Li₂⁵⁺ at a bond length of 8, lowest πu state: bounding the mean inverse distance from a nucleus from both sides by a moment bootstrap

An electron moves around two fixed nuclei on the z axis: A, of charge 3, at z = −4, and B, of charge 3, at z = 4. Its distances are a from A and b from B. E is the lowest level with angular momentum 1 about the z axis. In atomic units, without the constant Coulomb energy between A and B,
  H = −∇²/2 + V, with V = −3/a − 3/b.
Take it as known from a trial state that E ≤ −1.4988. The trial state's other means are not bounds, however. The task is to bound the mean inverse distance from a nucleus in the exact state, without a basis set.

The configurations are |a − b| ≤ 8 ≤ a + b. Let c = (a² + b² − 64)/(2ab), the cosine of the angle between the directions to A and B. The lowest state is unique and has no nodes beyond those that its symmetry forces, so it is χ times a function of a and b that is symmetric in a and b, where χ = x + iy. As ∇²χ = 0, ∇²(χf) = χΔf, where Δf = ∇²f + 2∇χ·∇f/χ. Then
  |∇a|² = 1, |∇b|² = 1, ∇a·∇b = c, Δa = 4/a, Δb = 4/b.
The quantity to bound is the mean of O = 1/(2a) + 1/(2b). In the trial state, which comes from a large variational calculation, this mean is about 0.437 (computed).

Let ψ be the lowest state, ⟨X⟩ the mean of X with weight |ψ|², and g = ∇ ln(ψ/χ). For any function f, ⟨f(H − E)⟩ = 0, which after integrating by parts reads
  ⟨f|g|²/2 + f(V − E) − Δf/4⟩ = 0.
For any vector field Y, integrating by parts gives
  ⟨Y·g + div Y/2⟩ = 0,
where div includes the weight |χ|², so that div(h∇v) = ∇h·∇v + hΔv. Here Y and ∇f must stay bounded near the charges, have no jumps, and grow at most like a power, so that no boundary term is left. The bootstrap keeps a few of these identities, forgets that they come from a wave function, and allows any probability distribution of the configuration and of g that satisfies them. The bound is the most extreme mean of any allowed distribution. An identity that this distribution already satisfies can't improve it alone. One that it violates may not either, if other distributions tie with it. To prove a bound, add the identities with multipliers, so that f and Y become sums. Completing the square in g gives
  ⟨f(V − E) − Δf/4 + div Y/2 − |Y|²/(2f)⟩ ≤ 0, provided that f ≥ 0.
As f ≥ 0, this stays true with E raised to −1.4988. Call the function in these brackets U. Then if O + U ≥ C everywhere, ⟨O⟩ ≥ C, and if O − U ≤ C everywhere, ⟨O⟩ ≤ C. “Proved” means that this was verified rigorously for all configurations by Bernstein subdivision. Proved bounds are rounded outwards. Limits are for ε → 0⁺, and a vanishing probability can still add to a mean that is large there. The distributions are rounded, so they meet even the kept identities only to within about 3% of their terms.

Each round scans a list of 16 simple identities for single additions, taking each f with its matching Y. It also looks for groups, by adding all the identities up to some degree and, if they gain, dropping the least useful in turn. It sets aside additions that gain too little, are numerically doubtful, or would bring more than 6 new identities or 14 in all. Of the rest it keeps the one with the largest estimate of ln(old gap/new gap)/(n + 1), even if another has a better bound. Here n is the number of identities added, and the gap is to the trial state's mean of O. Any other additions shown are picked afterwards, and only if their bounds are worse and don't nearly tie. The tests on the distributions also come afterwards, and play no part in the choice.

First the lower bound. Start with (1) and (2):
  (1) f = 1: ⟨|g|²⟩/2 − 3⟨1/a⟩ − 3⟨1/b⟩ − E = 0.
  (2) Y = ∇a + ∇b: ⟨∇a·g⟩ + ⟨∇b·g⟩ + 2⟨1/a⟩ + 2⟨1/b⟩ = 0.
With f = 0.206 and Y = 0.06∇a + 0.06∇b, ⟨O⟩ ≥ 0.273 is proved.
The allowed distribution with the smallest ⟨O⟩ is about this one (computed), which no wave function has:
  probability 0.917 at a = 10, b = 2 (on the axis, on the side of B), with g = −0.291∇a − 0.291∇b
  probability 0.083 at a = 1/ε + 8, b = 1/ε (far away, on the axis, on the side of B), with g = −0.291∇a − 0.291∇b

Round 1. Some of the candidate identities, tested on this distribution with E = −1.4988:
  (3) f = a³ + b³: ⟨(a³ + b³)|g|²⟩/2 − 9⟨a⟩/2 − 9⟨b⟩/2 − 3⟨a³/b⟩ − 3⟨a²⟩ − 3⟨b³/a⟩ − 3⟨b²⟩ − E⟨a³ + b³⟩ = 0.
    Here the left side tends to +∞.
  (4) Y = a³∇b + b³∇a: ⟨b³∇a·g⟩ + ⟨a³∇b·g⟩ + 2⟨a³/b⟩ + 2⟨b³/a⟩ + 3⟨a²c⟩/2 + 3⟨b²c⟩/2 = 0.
    Here the left side tends to −∞.
  (5) Y = a³∇a + b³∇b: ⟨a³∇a·g⟩ + ⟨b³∇b·g⟩ + 7⟨a²⟩/2 + 7⟨b²⟩/2 = 0.
    Here the left side tends to −∞.
  (6) f = a + b: ⟨(a + b)|g|²⟩/2 − ⟨1/a⟩ − ⟨1/b⟩ − 6 − 3⟨a/b⟩ − 3⟨b/a⟩ − E⟨a + b⟩ = 0.
    Here the left side tends to +∞.
  (7) Y = a∇b + b∇a: ⟨b∇a·g⟩ + ⟨a∇b·g⟩ + 2⟨a/b⟩ + 2⟨b/a⟩ + ⟨c⟩ = 0.
    Here the left side tends to −∞.
  (8) Y = a∇a + b∇b: ⟨a∇a·g⟩ + ⟨b∇b·g⟩ + 5 = 0.
    Here the left side tends to −∞.
  (9) f = ab: ⟨ab|g|²⟩/2 − ⟨a/b⟩ − ⟨b/a⟩ − 3⟨a⟩ − 3⟨b⟩ − ⟨c⟩/2 − E⟨ab⟩ = 0.
    Here the left side tends to +∞.
  (10) Y = ab∇a + ab∇b: ⟨ab∇a·g⟩ + ⟨ab∇b·g⟩ + ⟨a(5 + c)⟩/2 + ⟨b(5 + c)⟩/2 = 0.
    Here the left side tends to −∞.
  (11) f = a² + b²: ⟨(a² + b²)|g|²⟩/2 − 5 − 3⟨a²/b⟩ − 3⟨a⟩ − 3⟨b²/a⟩ − 3⟨b⟩ − E⟨a² + b²⟩ = 0.
    Here the left side tends to +∞.
  (12) Y = a²∇b + b²∇a: ⟨b²∇a·g⟩ + ⟨a²∇b·g⟩ + 2⟨a²/b⟩ + 2⟨b²/a⟩ + ⟨ac⟩ + ⟨bc⟩ = 0.
    Here the left side tends to −∞.
  (13) Y = a²∇a + b²∇b: ⟨a²∇a·g⟩ + ⟨b²∇b·g⟩ + 3⟨a⟩ + 3⟨b⟩ = 0.
    Here the left side tends to −∞.
Adding identities to those kept so far would give (computed):
  (3), (4) and (5): ⟨O⟩ ≥ 0.387
  (6), (7) and (8): ⟨O⟩ ≥ 0.356
  (9) and (10): ⟨O⟩ ≥ 0.294
  (11), (12) and (13): ⟨O⟩ ≥ 0.378
Keep (3), (4) and (5). Leaving one of them out would give, for example (computed):
  (3) and (5) alone: ⟨O⟩ ≥ 0.283
  (3) and (4) alone: ⟨O⟩ ≥ 0.378
With f = 0.31 + 0.00157a³ + 0.00157b³ and Y = (0.146 + 0.0002a³ + 0.0025b³)∇a + (0.146 + 0.0025a³ + 0.0002b³)∇b, ⟨O⟩ ≥ 0.385 is proved.
One more round was tried, but did not end in a better proved bound.

Now the upper bound. Start with (1) and (2).
With f = 0.23 and Y = 0.6∇a + 0.6∇b, ⟨O⟩ ≤ 2.8 is proved.

Round 1. Some of the candidate identities:
  (14) f = a²b + ab²: ⟨(a²b + ab²)|g|²⟩/2 − ⟨a²/b⟩ − 5⟨a⟩/2 − ⟨b²/a⟩ − 5⟨b⟩/2 − 3⟨a²⟩ − 6⟨ab⟩ − ⟨ac⟩ − 3⟨b²⟩ − ⟨bc⟩ − E⟨a²b + ab²⟩ = 0.
  (15) Y = a²b∇b + ab²∇a: ⟨ab²∇a·g⟩ + ⟨a²b∇b·g⟩ + 5⟨a²⟩/2 + 5⟨b²⟩/2 + 2⟨abc⟩ = 0.
  (16) Y = a²b∇a + ab²∇b: ⟨a²b∇a·g⟩ + ⟨ab²∇b·g⟩ + 6⟨ab⟩ + ⟨a²c⟩/2 + ⟨b²c⟩/2 = 0.
Adding identities to those kept so far would give (computed):
  (6), (7) and (8): ⟨O⟩ ≤ 0.56
  (9) and (10): no gain (meaning under about 1% of what is left to gain)
  (3), (4) and (5): ⟨O⟩ ≤ 0.50
  (14), (15) and (16): ⟨O⟩ ≤ 1.99
Keep (3), (4) and (5). Leaving one of them out would give, for example (computed):
  (3) and (5) alone: ⟨O⟩ ≤ 1.39
With f = −0.066 + 0.00256a³ + 0.00256b³ and Y = (0.07 + 0.0004a³ + 0.004b³)∇a + (0.07 + 0.004a³ + 0.0004b³)∇b, ⟨O⟩ ≤ 0.502 is proved.
The allowed distribution with the largest ⟨O⟩ is about this one (computed), which no wave function has:
  probability 0.894 at a = 7.76, b = 1.42 (on the side of B), with g = −0.24∇a − 1.71∇b
  probability 0.074 at a = 10.4, b = 2.4 (on the axis, on the side of B), with g = −0.2∇a − 1.61∇b
  probability 0.032 at a = 8.15, b = 0.15 (on the axis, on the side of B), with g = −0.22∇a − 1.69∇b

Round 2. Some of the candidate identities, tested on this distribution with E = −1.4988:
  (12) as above.
    Here the left side is −1.0 − 110 + 111 + 0.5 + 0.5 + 0.08 ≈ 1.
  (6) as above.
    Here the left side is 14.0 − 0.1 − 0.9 − 6.0 − 20.8 − 0.5 + 14.1 ≈ −0.2.
  (8) as above.
    Here the left side is −2.61 − 2.48 + 5.00 ≈ −0.09.
  (13) as above.
    Here the left side is −24.1 − 3.8 + 23.9 + 4.4 ≈ 0.4.
  (9) as above.
    Here the left side is 17.5 − 6.9 − 0.2 − 23.9 − 4.4 − 0.02 + 17.6 ≈ −0.3.
  (10) as above.
    Here the left side is −4.4 − 20.1 + 20.2 + 3.7 ≈ −0.6.
Adding identities to those kept so far would give (computed):
  (12): ⟨O⟩ ≤ 0.496
  (6) and (8): ⟨O⟩ ≤ 0.476
  (13): ⟨O⟩ ≤ 0.499
  (9) and (10): ⟨O⟩ ≤ 0.499
Keep (6) and (8). Leaving one of them out would give, for example (computed):
  (8) alone: no gain
  (6) alone: no gain
With f = 2.479 − 0.225a − 0.225b + 0.00118a³ + 0.00118b³ and Y = (1.96 − 0.34a + 0.0016a³ + 0.0002b³)∇a + (1.96 − 0.34b + 0.0002a³ + 0.0016b³)∇b, ⟨O⟩ ≤ 0.478 is proved.
The allowed distribution with the largest ⟨O⟩ is about this one (computed), which no wave function has:
  probability 0.86 at a = 7.81, b = 1.48 (on the side of B), with g = −0.071∇a − 1.63∇b
  probability 0.14 at a = 9.7, b = 1.7 (on the axis, on the side of B), with g = −0.12∇a − 1.58∇b
  probability 0.16ε at a = 8 + ε, b = ε (at B), with g = −0.046∇a − 1.61∇b

Round 3. Some of the candidate identities, tested on this distribution with E = −1.4988:
  (11) as above.
    Here the left side is 92 − 5 − 160 − 24 − 0.8 − 5 + 102 ≈ −0.8.
  (12) as above.
    Here the left side is −0.7 − 108 + 107 + 0.6 + 1 + 0.2 ≈ 0.1.
  (13) as above.
    Here the left side is −23.1 − 3.8 + 24.2 + 4.5 ≈ 1.8.
  (7) as above.
    Here the left side is −0.4 − 13.2 + 13.2 + 0.4 + 0.1 ≈ 0.1.
Adding identities to those kept so far would give (computed):
  (11), (12) and (13): ⟨O⟩ ≤ 0.456
  (7): no gain
  (13): ⟨O⟩ ≤ 0.474
Keep (11), (12) and (13). Leaving one of them out would give, for example (computed):
  (11) and (13) alone: ⟨O⟩ ≤ 0.459
  (11) and (12) alone: ⟨O⟩ ≤ 0.475
With f = 2.946 − 0.498a − 0.498b + 0.046a² + 0.046b² + 0.00001a³ + 0.00001b³ and Y = (2.179 − 0.75a + 0.09a² − 0.016b² − 0.0034a³ + 0.0034b³)∇a + (2.179 − 0.75b − 0.016a² + 0.09b² + 0.0034a³ − 0.0034b³)∇b, ⟨O⟩ ≤ 0.4563 is proved.
The allowed distribution with the largest ⟨O⟩ is about this one (computed), which no wave function has:
  probability 0.669 at a = 7.6, b = 1.33 (on the side of B), with g = −0.13∇a − 1.53∇b
  probability 0.18 at a = 8.68, b = 0.75 (on the side of B), with g = −0.13∇a − 1.54∇b
  probability 0.088 at a = 7.9, b = 3.3 (on the side of B), with g = −0.19∇a − 1.66∇b
  probability 0.063 at a = 9.7, b = 4.5 (on the side of B), with g = −0.22∇a − 1.67∇b
  probability 0.76ε⁶ at a = 1/ε² + 8 − 0.5ε, b = 1/ε² + 0.5ε (far away, on the axis, on the side of B), with g = 0

Round 4. Some of the candidate identities, tested on this distribution with E = −1.4988:
  (7) as above.
    Here the left side is −0.5 − 12.5 + 12.5 + 0.4 + 0.07 ≈ −0.03.
  (9) as above.
    Here the left side is 17.1 − 6.3 − 0.2 − 23.9 − 4.8 − 0.03 + 19.5 ≈ 1.4.
  (10) as above.
    Here the left side is −4.8 − 20.9 + 20.3 + 4.1 ≈ −1.3.
  (14) as above.
    Here the left side is 185 − 50 − 20 − 0.4 − 4 − 191 − 78 − 0.8 − 11 − 0.1 + 206 ≈ 36.
  (15) as above.
    Here the left side is −18 − 173 + 159 + 9 + 3 ≈ −20.
  (16) as above.
    Here the left side is −45.3 − 50.0 + 77.9 + 4.1 + 0.4 ≈ −12.9.
Adding identities to those kept so far would give (computed):
  (7): no gain
  (9) and (10): ⟨O⟩ ≤ 0.4514
  (14), (15) and (16): ⟨O⟩ ≤ 0.4453
  (15): ⟨O⟩ ≤ 0.4511
Keep (14), (15) and (16). Leaving one of them out would give, for example (computed):
  (14) and (16) alone: ⟨O⟩ ≤ 0.4497
With f = 5.2473 − 0.93a − 0.93b + 0.083a² + 0.083b² − 0.00209a³ + 0.0022a²b + 0.0022ab² − 0.00209b³ and Y = (3.5547 − 1.3a + 0.16a² − 0.036b² − 0.00647a³ + 0.0001a²b + 0.003ab² + 0.0033b³)∇a + (3.5547 − 1.3b − 0.036a² + 0.16b² + 0.0033a³ + 0.003a²b + 0.0001ab² − 0.00647b³)∇b, ⟨O⟩ ≤ 0.4456 is proved.

Together, 0.385 ≤ ⟨O⟩ ≤ 0.4456.